Weighted clusters for the mixed-field Ising antiferromagnet on the triangle-decorated hexagonal close-packed lattice, J = (1, 0.5, 0.8, 0.3), g = 3, h = 0.5

Spins 1/2 with Pauli matrices X, Y, Z sit on the infinite hexagonal close-packed lattice with an extra site joined to both ends of every bond. Its 3D cell has 14 sites (A1, A2, B1 to B6, C1 to C6), and A1(1,0,0) is A1 shifted by (1,0,0) cells. Each cell's 36 bonds form four symmetry classes:
class 1, J₁ = 1: A1–A1(1,0,0), A1–A1(0,1,0), A1–A1(1,1,0), A2–A2(1,0,0), A2–A2(0,1,0), A2–A2(1,1,0) (original bonds, making sheets)
class 2, J₂ = 0.5: A1–B1, A1–B1(1,1,0), A1–B5, A1–B5(1,0,0), A1–B6, A1–B6(0,−1,0), A2–B2, A2–B2(0,−1,0), A2–B3, A2–B3(−1,0,0), A2–B4, A2–B4(−1,−1,0) (making sheets)
class 3, J₃ = 0.8: A1–A2, A1–A2(−1,0,0), A1–A2(0,1,0), A1–A2(0,0,−1), A1–A2(−1,0,−1), A1–A2(0,1,−1) (original bonds, making a connected net)
class 4, J₄ = 0.3: A1–C1(−1,0,−1), A1–C2, A1–C3(0,1,−1), A1–C4(0,0,−1), A1–C5(−1,0,0), A1–C6, A2–C1, A2–C2(0,−1,0), A2–C3, A2–C4, A2–C5, A2–C6 (making a connected net)
H = Σ J ZᵢZⱼ − h Σ Xᵢ − g Σ Zᵢ counts each bond once, with g = 3 and h = 0.5. Bound the ground-state energy per site, e.

Bounds are rounded outwards (lower ones down, upper ones up). Gaps and percentages come from the printed numbers.

Let z₁, z₂, z₃, z₄ be the means of ⟨ZZ⟩ over each class, x(A), x(B), x(C) those of ⟨X⟩ over each letter's sites and m(A), m(B), m(C) those of ⟨Z⟩ over each letter's sites. Then e = (3/7)z₁ + (3/7)z₂ + (12/35)z₃ + (9/35)z₄ − (1/14)x(A) − (3/14)x(B) − (3/14)x(C) − (3/7)m(A) − (9/7)m(B) − (9/7)m(C). A site's X term anticommutes with its half of its bonds plus its Z term, of norm 10.8 at an A site, 3.5 at a B site and 3.3 at a C site. Their squares add, so e ≥ −(1/7)√(0.5² + 10.8²) − (3/7)√(0.5² + 3.5²) − (3/7)√(0.5² + 3.3²) ≥ −4.4902.

Any state bounds e from above. These repeat a unit along the given cell vectors, perhaps with commuting or disjoint gates on top, so that interval arithmetic can evaluate them on the infinite lattice.
optimized unit | repeated by | e ≤
28 unentangled spins | (1,2,0) (1,0,0) (0,0,1) | −2.8712
28 spins with 72 commuting gates exp(−iθSᶻSᶻ), one a bond, in local axes | (1,2,0) (1,0,0) (0,0,1) | −2.8713
one 16-site and twelve 1-site clusters | (1,2,0) (1,0,0) (0,0,1) | −2.8712
one 16-site and twelve 1-site clusters joined by one 4-site gate | (1,2,0) (1,0,0) (0,0,1) | −2.8712

For Anderson's cluster bound, spread one cell's total couplings, 6 for z₁, 6 for z₂, 4.8 for z₃, 3.6 for z₄, −1 for x(A), −3 for x(B), −3 for x(C), −6 for m(A), −18 for m(B) and −18 for m(C), over the matching terms in a cluster, to make an operator W. Averaged over its symmetry copies, ⟨W⟩ = 14e in the ground state, so e ≥ λ/14 for its lowest eigenvalue λ. The weights can be tuned, and other terms added with weights that cancel over equivalent places, since neither changes that average. These are four of 37 clusters tried with tuned weights, each the best trade-off of bound and simplicity in its size range:
I, a class-1 triangle with five of its 56 neighbours: A1, A1(1,0,0), A1(0,−1,0), B6(0,−1,0), A2, A2(0,0,−1), C5, C1(0,0,−1)
II, C1 with its two neighbours and six further sites: C1, A2, A1(1,0,1), A1(0,0,1), A2(1,0,0), A1(0,−1,1), A2(1,1,0), B2(1,0,0), B6(0,−1,1)
III, C1 with its two neighbours and eight further sites: C1, A2, A1(1,0,1), A1(1,0,0), A2(0,0,1), A1(0,0,1), A2(1,0,0), A1(0,−1,1), A2(1,1,0), B2(1,0,0), B6(0,−1,1)
IV, C1 with its two neighbours and ten further sites: C1, A2, A1(1,0,1), A1(0,0,1), A2(1,0,0), A1(0,−1,1), A2(1,1,0), B2(1,0,0), B6(0,−1,1), A2(0,1,0), A2(0,−1,0), A1(1,1,1), A1(1,−1,1)

The table has certified lower bounds on e, with the number of free weights in brackets. The gap is from a row's best bound to the best trial state's energy, relative to that energy's magnitude, 2.8713.
cluster | sites | bonds by class | equal weights | tuned weights | added pair terms | added three-site terms | gap | seconds
I | 8 | 3+2+6+4 | −3.1254 | −2.8790 (7) | −2.8789 (20) | −2.8789 (52) | 0.26% | 0.7
II | 9 | 6+4+5+2 | −2.9877 | −2.8782 (4) | −2.8742 (12) | −2.8732 (30) | 0.066% | 1
III | 11 | 6+4+11+2 | −3.0805 | −2.8745 (8) | −2.8724 (31) | not run | 0.038% | 3
IV | 13 | 14+4+11+2 | −3.1940 | −2.8757 (10) | −2.8726 (43) | not run | 0.045% | 82
On III, tuned weights close 98% of the gap from −3.0805 and added pair terms 1.0%.

Number the sites of I from 1 to 8. Each row's terms share its weight evenly.
for | terms | equal weight | mean in a ground state of that W | tuned weight
z₁ | 1–2, 2–3 | 4 | −0.992 | 3.99
z₁ | 1–3 | 2 | 0.996 | 2.01
z₂ | 1–4, 3–4 | 6 | −0.990 | 6
z₃ | 1–5, 1–6, 3–5, 3–6 | 3.2 | −0.982 | 3.2
z₃ | 2–5, 2–6 | 1.6 | 0.978 | 1.6
z₄ | 2–7, 2–8 | 1.8 | 0.973 | 1.8
z₄ | 5–7, 6–8 | 1.8 | 0.964 | 1.8
x(A) | 1, 3 | −0.4 | 0.061 | −0.49
x(A) | 2 | −0.2 | 0.109 | −0.25
x(A) | 5, 6 | −0.4 | 0.177 | −0.26
x(B) | 4 | −3 | 0.124 | −3
x(C) | 7, 8 | −3 | 0.203 | −3
m(A) | 1, 3 | −2.4 | −0.998 | −4.17
m(A) | 2 | −1.2 | 0.994 | −0.91
m(A) | 5, 6 | −2.4 | 0.984 | −0.92
m(B) | 4 | −18 | 0.992 | −18
m(C) | 7, 8 | −18 | 0.979 | −18
Equal weights let m(A) be −0.998 on site 1 but 0.994 on the equivalent site 2. Tuning gives these two terms the weights −2.1 and −0.91, and both means become −0.037 in a mixture of the tuned W's lowest states. With these rounded weights, interval Cholesky factorization proves W ≥ −40.3080, so e ≥ −2.8792. The table's −2.8790 comes from a separate certificate, with the weights tuned to seven decimals.

The best lower bound is the table's entry for III with added pair terms, whose certificate isn't printed. So −2.8724 ≤ e ≤ −2.8713.

Retuning cluster III, without added terms, at other values of g gives these bounds, beside some of its uncertified means:
g | e ≥ | m(A) | m(B) | m(C)
0 | −0.8217 | 0.00 | 0.00 | 0.00
1 | −1.2683 | −0.18 | 0.84 | 0.88
2 | −2.0447 | −0.11 | 0.97 | 0.97
4 | −3.7200 | −0.01 | 0.99 | 0.99
5 | −4.5713 | 0.002 | 0.99 | 0.99
7 | −6.2847 | 0.06 | 1.00 | 1.00
Used as a trial state at another g, the original ground state has energy e + (−(1/7)m(A) − (3/7)m(B) − (3/7)m(C))(g − 3), which can't be below that row's bound. Since e ≤ −2.8713, g = 4 gives (1/7)m(A) + (3/7)m(B) + (3/7)m(C) ≤ (−3.7200 + 2.8713)/(−1) ≤ 0.849 and g = 2 gives (1/7)m(A) + (3/7)m(B) + (3/7)m(C) ≥ (−2.0447 + 2.8713)/1 ≥ 0.826.